A quantum dot with 13 nuclei, in a field

An electron spin 1/2 has H = 900 Sᶻ + Σ A S·I (model values, MHz) with 1 × ⁷⁵As (I = 3/2, A = 24), 6 × ⁷⁵As (I = 3/2, A = 20) and 6 × ⁷⁵As (I = 3/2, A = 2). Bound the lowest energy E at M = Sᶻ + Σ Iᶻ = −14, 0 and 10.

Bounds are rounded outwards (lower ones down, upper ones up), and the pieces' minima and the coefficients in Hψ/ψ are rounded down. Gains and percentages come from the printed bounds.

A star of bonds has no sign problem, so by Perron–Frobenius each group's total spin K is maximal in the lowest state, K = (3/2, 9, 9). Give each a piece A S·K + βSᶻ − μm, with m = Sᶻ + Kᶻ. These sum to H − μM if Σβ = 900 + 2μ, and then E ≥ μM + the sum of their minima. Their lower Breit–Rabi levels are −A/4 − μm − ½√(A²(K+½)² + 2Aβm + β²), or AK/2 ± β/2 − μm in the stretched states m = ±(K+½). With μ = 0, β = (317, 530, 53) gives E ≥ −177.763 − 357.563 − 35.757 = −571.083 at every M.

Barta's bound is E ≥ min Hψ/ψ for any ψ > 0, with the off-diagonal elements made negative. View a group as 2K qubits with n up, and take ψ = Π zⁿ. To the diagonal energy, flip-flops add −Σ|A|z(2K − n)/2 with the electron up, and −Σ|A|n/(2z) with it down.

M = −14. The basis state Sᶻ = −1/2, Kᶻ = (3/2, −6, −9) gives E ≤ −(900 + 24×3/2 − 20×6 − 2×9)/2 = −399. With μ = −11.3 the minima are:
  A = 24, β = 179, at m = 0: −6 − ½√(48² + 179²) ≥ −98.663
  A = 20, β = 690, at m = −11/2: −5 − 62.15 − ½√(190² − 151800 + 690²) ≥ −367.317
  A = 2, β = 8.4, at m = −17/2: −0.5 − 96.05 − ½√(19² − 285.6 + 8.4²) ≥ −102.591
So E ≥ −98.663 − 367.317 − 102.591 + 158.2 = −410.371. With z = (6.87, 2.8, 0.0796), Hψ/ψ is at least:
  electron up, Σn = 5: −419.753 + 94.44n₁ + 38n₂ + 1.079n₃, least at (0, 0, 5): −414.358
  electron down, Σn = 6: −333 − 13.747n₁ − 13.572n₂ − 13.563n₃, least at (3, 3, 0): −414.957
So E ≥ −414.957 by Barta. Diagonalizing 40 states certifies [−408.6047, −408.6046], with ⟨Kᶻ⟩ ≈ (0.33, −4.85, −9.00).

M = 0. The basis state Sᶻ = −1/2, Kᶻ = (3/2, 8, −9) gives E ≤ −(900 + 24×3/2 + 20×8 − 2×9)/2 = −539. With μ = −8 the minima are:
  A = 24, β = 250, at m = 1: −6 + 8 − ½√(48² + 12000 + 250²) ≥ −136.568
  A = 20, β = 621, at m = 15/2: −5 + 60 − ½√(190² + 186300 + 621²) ≥ −334.885
  A = 2, β = 13, at m = −19/2 (stretched): 9 − 6.5 − 76 ≥ −73.500
So E ≥ −136.568 − 334.885 − 73.500 = −544.953. With z = (4.59, 4.59, 1), Hψ/ψ is at least:
  electron up, Σn = 19: −676.44 + 67.08n₁ + 55.9n₂ + 2n₃, least at (0, 1, 18): −584.54
  electron down, Σn = 20: −333 − 14.615n₁ − 12.179n₂ − 2n₃, least at (3, 17, 0): −583.888
So E ≥ −584.54 by Barta. Diagonalizing 144 states certifies [−542.7765, −542.7764], with ⟨Kᶻ⟩ ≈ (1.45, 8.05, −9.00).

M = 10. The basis state Sᶻ = −1/2, Kᶻ = (3/2, 9, 0) gives E ≤ −(900 + 24×3/2 + 20×9)/2 = −558. With μ = −1 the minima are:
  A = 24, β = 289, at m = 1: −6 + 1 − ½√(48² + 13872 + 289²) ≥ −162.875
  A = 20, β = 468, at m = 17/2: −5 + 8.5 − ½√(190² + 159120 + 468²) ≥ −318.309
  A = 2, β = 141, at m = −1/2: −0.5 − 0.5 − ½√(19² − 282 + 141²) ≥ −71.640
So E ≥ −162.875 − 318.309 − 71.640 − 10 = −562.824. With z = (8.6, 10, 110), Hψ/ψ is at least:
  electron up, Σn = 29: −3756.6 + 115.2n₁ + 110n₂ + 111n₃, least at (0, 18, 11): −555.6
  electron down, Σn = 30: −333 − 13.396n₁ − 11n₂ − 1.01n₃, least at (3, 18, 9): −580.278
So E ≥ −580.278 by Barta. Diagonalizing 72 states certifies [−560.11740, −560.11739], with ⟨Kᶻ⟩ ≈ (1.50, 9.00, 0.003).

Each bound's distance from the upper end of E's enclosure, relative to that end's gain below the basis state. The last two bounds optimize a log ψ that is quadratic in the n's:
M | gain | pieces | Barta | quadratic, lower | quadratic, upper
−14 | 9.6046 | 18% | 66% | −408.684 (0.83%) | −408.6042 (<0.01%)
0 | 3.7764 | 58% | 1106% | −543.28 (13%) | −542.7763 (<0.01%)
10 | 2.11739 | 128% | 952% | −561.30 (56%) | −560.11733 (<0.01%)